Interstitial ordering on the triangular lattice, with a hard core, V₆, V₇, V₈ and V₉

The infinite triangular lattice consists of the integer points (x, y), with metric R² = x² + xy + y². Each site has an occupation n = 0 or 1, and H = Σ V nᵢnⱼ, counting each pair once, with couplings labelled by symmetry class. No two particles may form a pair of class 1, 2, 3, 4 or 5. The particles model guest atoms in one gallery of a layered host, ignoring any lower symmetry of the host.

class | R² | example | pairs per site
1 | 1 | (0,0) to (1,0) | 3
2 | 3 | (0,0) to (1,1) | 3
3 | 4 | (0,0) to (2,0) | 3
4 | 7 | (0,0) to (2,1) | 6
5 | 9 | (0,0) to (3,0) | 3
6 | 12 | (0,0) to (2,2) | 3
7 | 13 | (0,0) to (3,1) | 6
8 | 16 | (−3,0) to (1,0) | 3
9 | 19 | (0,0) to (3,2) | 6

Bound the least energy per site E₀ at each filling θ from 0 to close packing, for (V₆, V₇, V₈, V₉) = (6, 1, 2, −3), (6, 3, 3, −4), (6, 6, −5, −3), (4, 2, 3, 1), (4, 2, 1, 3) and (20, 18, 4, 19).

With spatial averages θ = ⟨n⟩ and P = ⟨nᵢnⱼ⟩, the energy per site is E = 3V₆P₆ + 6V₇P₇ + 3V₈P₈ + 6V₉P₉. An inequality that holds in every state of a small cluster can be averaged over all the cluster's symmetry images. That makes it a linear constraint on these moments in any configuration, periodic or not. Below, a, b, c, … are the values on a cluster's sites, in order, and brackets give the classes of their pairs. Coexisting domains of two structures attain the chord between their points (θ, E). Kanamori's method proves a chord to be E₀ by writing E minus the chord as a sum of nonnegative terms.

For (6, 1, 2, −3), E = 18P₆ + 6P₇ + 6P₈ − 18P₉. A search of periodic cells suggests these structures, with moments (θ, P₆, P₇, P₈, P₉):
I: the empty lattice; (0, 0, 0, 0, 0); E = 0
II: particles only where 2x − 3y ≡ 0 mod 19 (19-site √19×√19 cell); (1/19, 0, 0, 0, 1/38); E = −9/19
III: particles only where 3x − y ≡ 0 mod 13 (13-site √13×√13 cell); (1/13, 0, 1/26, 0, 0); E = 3/13
IV: particles only at (0,0), with periods (2,2), (−2,4) (12-site 2√3×2√3 cell); (1/12, 1/12, 0, 0, 0); E = 3/2

On the 15-site cluster a (2,−1), b (3,−1), c (0,0), d (1,0), e (3,0), f (4,0), g (0,1), k (3,1), l (−1,2), m (3,2), o (−1,3), p (0,3), r (1,3), s (2,3), t (0,4), add these lines, whose means follow the arrows:
  c + f + t → 3θ
  −(ck + cr + dt + et + fg + fp) → −6P₇
  −(cf + ct + ft) → −3P₈
  −(at + bt + cm + cs + fl + fo) → −6P₉
Over 55 allowed states the least sum is 0, so L₁ = θ − 2P₇ − P₈ − 2P₉ ≥ 0.
Chord I–II is exact, as E + 9θ = 9L₁ + 18P₆ + 24P₇ + 15P₈ ≥ 0.
On the 19-site cluster a (1,−1), b (2,−1), c (3,−1), d (0,0), e (1,0), f (2,0), g (3,0), k (−1,1), l (0,1), m (1,1), o (2,1), p (3,1), r (−1,2), s (0,2), t (1,2), u (2,2), v (−1,3), w (0,3), β (1,3) [147 pairs excluded; ap, av, bw, ck, cβ, du, gr, kβ, pv in class 6; au, aw, bv, bβ, cr, cw, dp, dβ, gk, gv, ku, pr in 7; aβ, cv, kp in 8], the integer N = a+b+c+d+e+f+g+k+l+m+o+p+r+s+t+u+v+w+β has ⟨N⟩ = 19θ and ⟨N²⟩ = 19θ + 18P₆ + 24P₇ + 6P₈, so (N−1)(N−2) ≥ 0 gives L₂ = 1 − 19θ + 9P₆ + 12P₇ + 3P₈ ≥ 0.
Chord II–III is exact, as E − (29θ − 2) = 9L₁ + 2L₂ + 9P₈ ≥ 0.
On a (2,−1), b (0,0), c (1,0), d (0,1), e (3,2) [ab, ac, ad, bc, bd, cd excluded; ce in 6; ae, de in 7; be in 9], L₃ = ⟨e(1−a)(1−b)(1−c)(1−d)⟩ = θ − P₆ − 2P₇ − P₉ ≥ 0.
On a (0,−1), b (1,−1), c (2,−1), d (3,−1), e (−1,0), f (0,0), g (1,0), k (2,0), l (−1,1), m (0,1), o (1,1), p (2,1), r (−1,2), s (0,2), t (1,2) [98 pairs excluded; ap, dl, et in 6; at, de, dr, ep in 7], N = a+b+c+d+e+f+g+k+l+m+o+p+r+s+t has ⟨N⟩ = 15θ and ⟨N²⟩ = 15θ + 6P₆ + 8P₇, so (N−1)(N−2) ≥ 0 gives L₄ = 1 − 15θ + 3P₆ + 4P₇ ≥ 0.
Chord III–IV is exact, as E − (198θ − 15) = 27L₃ + 15L₄ + 6P₈ + 9P₉ ≥ 0.
Also 1/12 − θ = (1/4)L₃ + (1/12)L₄ + (1/6)P₇ + (1/4)P₉, so IV is close-packed.

So at chemical potential μ the ground state has θ = 1/19 for −9 < μ < 29 and θ = 1/13 for 29 < μ < 198. A linear program at fixed θ also bounds E₀, starting from the range that the one-site moment leaves each term alone (Fréchet's inequalities). The table gives its bound at the θ of II, III and IV as larger clusters are admitted, and the worst gap there, relative to |E| = 3/2 of IV.

θ | 1/19 | 1/13 | 1/12 | gap
each term alone (Fréchet) | −18/19 | −18/13 | −3/2 | 200%
plus L on ≤ 5 sites | −18/19 | −18/13 | −3/2 | 200%
plus L on ≤ 15 sites | −9/19 | 3/13 | 3/2 | 0
plus L on ≤ 19 sites | −9/19 | 3/13 | 3/2 | 0

For (6, 3, 3, −4), E = 18P₆ + 18P₇ + 9P₈ − 24P₉. The candidates are:
I: θ = 0, E = 0
II: θ = 1/19, E = −12/19
V: particles only where 2x − 3y ≡ 0 mod 16 (16-site cell); (1/16, 1/48, 0, 0, 1/48); E = −1/8
VI: particles only where 3x − y ≡ 0 mod 14 (14-site cell); (1/14, 1/42, 1/84, 0, 1/84); E = 5/14
III: θ = 1/13, E = 9/13
IV: θ = 1/12, E = 3/2

Chord I–II is exact, as E + 12θ = 12L₁ + 18P₆ + 42P₇ + 21P₈ ≥ 0.
On a (2,−1), b (3,−1), c (0,0), d (1,0), e (2,0), f (3,0), g (−1,1), k (0,1), l (−1,2), m (2,3), o (0,4), add:
  m + o → 2θ
  −(eo + km) → −2P₆
  −(dm + do + fo + lm) → −4P₇
  −(am + co) → −2P₈
  −(ao + bo + cm + gm) → −4P₉
Over 34 allowed states the least sum is 0, so L₅ = θ − P₆ − 2P₇ − P₈ − 2P₉ ≥ 0.
Chord II–V is exact, as E − ((154/3)θ − 10/3) = (10/3)L₂ + 12L₅ + 2P₇ + 11P₈ ≥ 0.
On a (0,−1), b (1,−1), c (2,−1), d (3,−1), e (−1,0), f (0,0), g (1,0), k (2,0), l (3,0), m (−1,1), o (0,1), p (1,1), r (2,1), s (−1,2), t (0,2), u (1,2), v (2,2), w (−1,3), β (0,3) [145 pairs excluded; ar, bw, cβ, dm, eu, fv, ls in 6; al, au, aw, bv, bβ, cw, de, ds, dβ, er, eβ, lm, lw, mv in 7; aβ, dw, el in 8; av, ev in 9], N = a+b+c+d+e+f+g+k+l+m+o+p+r+s+t+u+v+w+β has ⟨N⟩ = 19θ and ⟨N²⟩ = 19θ + 14P₆ + 28P₇ + 6P₈ + 4P₉, so (N−1)(N−2) ≥ 0 gives L₆ = 1 − 19θ + 7P₆ + 14P₇ + 3P₈ + 2P₉ ≥ 0.
Chord V–VI is exact, as E − (54θ − 7/2) = 3L₂ + (25/2)L₅ + (1/2)L₆ + 11P₈ ≥ 0.
On a (1,−1), b (2,−1), c (3,−1), d (0,0), e (1,0), f (2,0), g (3,0), k (−1,1), l (0,1), m (1,1), o (2,1), p (3,1), r (−1,2), s (0,2), t (1,2), u (2,2), v (0,3) [122 pairs excluded; ap, bv, ck, du, gr in 6; au, av, cr, cv, dp, gk, ku, pr in 7; kp in 8], N = a+b+c+d+e+f+g+k+l+m+o+p+r+s+t+u+v has ⟨N⟩ = 17θ and ⟨N²⟩ = 17θ + 10P₆ + 16P₇ + 2P₈, so (N−1)(N−2) ≥ 0 gives L₇ = 1 − 17θ + 5P₆ + 8P₇ + P₈ ≥ 0.
Chord VI–III is exact, as E − (61θ − 4) = (5/2)L₂ + 12L₅ + (3/2)L₇ + 12P₈ ≥ 0.
Chord III–IV is exact, as E − (126θ − 9) = (15/2)L₄ + 12L₅ + (3/2)L₇ + (39/2)P₈ ≥ 0.
So θ = 1/19 for −12 < μ < 154/3, θ = 1/16 for 154/3 < μ < 54, θ = 1/14 for 54 < μ < 61 and θ = 1/13 for 61 < μ < 126.

For (6, 6, −5, −3), E = 18P₆ + 36P₇ − 15P₈ − 18P₉. The candidates are:
I: θ = 0, E = 0
VII: particles only at (0,0), with periods (4,0), (0,4) (16-site 4×4 cell); (1/16, 0, 0, 1/16, 0); E = −15/16
IV: θ = 1/12, E = 3/2

Chord I–VII is exact, as E + 15θ = 15L₁ + 18P₆ + 66P₇ + 12P₉ ≥ 0.
Chord VII–IV is exact, as E − (117θ − 33/4) = (93/4)L₅ + (33/4)L₇ + (33/2)P₇ + (57/2)P₉ ≥ 0.
So θ = 1/16 for −15 < μ < 117. At θ = 1/12 the linear program's bound, with Fréchet's inequalities always kept, drops from 3/2 to 1/4 without L₅. No other single L matters there.

For (4, 2, 3, 1), E = 12P₆ + 12P₇ + 9P₈ + 6P₉. The candidates are:
I: θ = 0, E = 0
VIII: particles only where 4x − y ≡ 0 mod 21 (21-site √21×√21 cell); (1/21, 0, 0, 0, 0); E = 0
IX: particles only where 3x − y ≡ 0 mod 15 (15-site cell); (1/15, 0, 1/45, 0, 0); E = 4/15
III: θ = 1/13, E = 6/13
IV: θ = 1/12, E = 1

Chord I–VIII is exact, as E = 12P₆ + 12P₇ + 9P₈ + 6P₉ ≥ 0.
On a (2,−2), b (0,−1), c (1,−1), d (2,−1), e (3,−1), f (−1,0), g (0,0), k (1,0), l (2,0), m (3,0), o (−1,1), p (0,1), r (1,1), s (2,1), t (−2,2), u (−1,2), v (0,2), w (1,2), β (2,2), γ (−1,3), ζ (0,3), add:
  −(a + b + c + d + e + f + g + k + l + m + o + p + r + s + t + u + v + w + β + γ + ζ) → −21θ
  av + bs + cγ + dζ + eo + fw + gβ + lt + mu → 9P₆
  au + aw + bm + bw + bγ + cβ + cζ + dt + dγ + ef + eu + eζ + fs + fζ + mo + mγ + oβ + st → 18P₇
  at + aβ + bζ + eγ + fm + tβ → 6P₈
  aγ + aζ + bβ + et + fβ + mt → 6P₉
Over 64 allowed states the least sum is −1, so L₈ = 1 − 21θ + 9P₆ + 18P₇ + 6P₈ + 6P₉ ≥ 0.
Chord VIII–IX is exact, as E − (14θ − 2/3) = (2/3)L₈ + 6P₆ + 5P₈ + 2P₉ ≥ 0.
Chord IX–III is exact, as E − (19θ − 1) = L₂ + 3P₆ + 6P₈ + 6P₉ ≥ 0.
Chord III–IV is exact, as E − (84θ − 6) = 6L₃ + 6L₄ + 9P₈ + 12P₉ ≥ 0.
So θ = 1/21 for 0 < μ < 14, θ = 1/15 for 14 < μ < 19 and θ = 1/13 for 19 < μ < 84.

For (4, 2, 1, 3), E = 12P₆ + 12P₇ + 3P₈ + 18P₉. The candidates are:
I: θ = 0, E = 0
VIII: θ = 1/21, E = 0
VII: θ = 1/16, E = 3/16
III: θ = 1/13, E = 6/13
IV: θ = 1/12, E = 1

Chord I–VIII is exact, as E = 12P₆ + 12P₇ + 3P₈ + 18P₉ ≥ 0.
On a (2,−2), b (3,−2), c (0,−1), d (1,−1), e (2,−1), f (3,−1), g (−1,0), k (0,0), l (1,0), m (2,0), o (3,0), p (−1,1), r (0,1), s (1,1), t (2,1), u (3,1), v (−1,2), w (0,2), β (1,2), γ (2,2), ζ (−1,3), η (0,3), κ (1,3), add:
  2κ − 2(a + b + c + d + e + f + g + k + l + m + o + p + r + s + t + u + v + w + β + γ + ζ + η) → −42θ
  2(aw + bg + bβ + ct + du + dζ + eη + fp + gβ + kγ + ov + uζ) − (fκ + pκ) → 22P₆
  2(au + av + aβ + bp + bw + bγ + co + cβ + cζ + dγ + dη + eζ + fg + fv + fη + gt + gη + ku + op + oζ + pγ + uv) − 2(eκ + kκ) → 40P₇
  2(aγ + bv + cη + fζ + go + pu) − 2dκ → 10P₈
  2(aζ + aη + bη + cu + cγ + gγ) − (bκ + gκ) → 10P₉
  2(bζ + gu) − 2(aκ + cκ) → 0, in a further class 10, with R² = 21
Over 95 allowed states the least sum is −2, so L₉ = 1 − 21θ + 11P₆ + 20P₇ + 5P₈ + 5P₉ ≥ 0.
Chord VIII–VII is exact, as E − ((63/5)θ − 3/5) = (3/5)L₉ + (27/5)P₆ + 15P₉ ≥ 0.
Chord VII–III is exact, as E − (19θ − 1) = L₂ + 3P₆ + 18P₉ ≥ 0.
Chord III–IV is exact, as E − (84θ − 6) = 6L₃ + 6L₄ + 3P₈ + 24P₉ ≥ 0.
So θ = 1/21 for 0 < μ < 63/5, θ = 1/16 for 63/5 < μ < 19 and θ = 1/13 for 19 < μ < 84.

For (20, 18, 4, 19), E = 60P₆ + 108P₇ + 12P₈ + 114P₉. The candidates are:
I: θ = 0, E = 0
VIII: θ = 1/21, E = 0
VII: θ = 1/16, E = 3/4
IV: θ = 1/12, E = 5

Chord I–VIII is exact, as E = 60P₆ + 108P₇ + 12P₈ + 114P₉ ≥ 0.
Chord VIII–VII is exact, as E − ((252/5)θ − 12/5) = (12/5)L₉ + (168/5)P₆ + 60P₇ + 102P₉ ≥ 0.
Chord VII–IV is exact, as E − (204θ − 12) = 12L₇ + 12P₇ + 114P₉ ≥ 0.
So θ = 1/21 for 0 < μ < 252/5 and θ = 1/16 for 252/5 < μ < 204.

The searches whose results were kept took 1 s, with candidate clusters and inequalities already listed.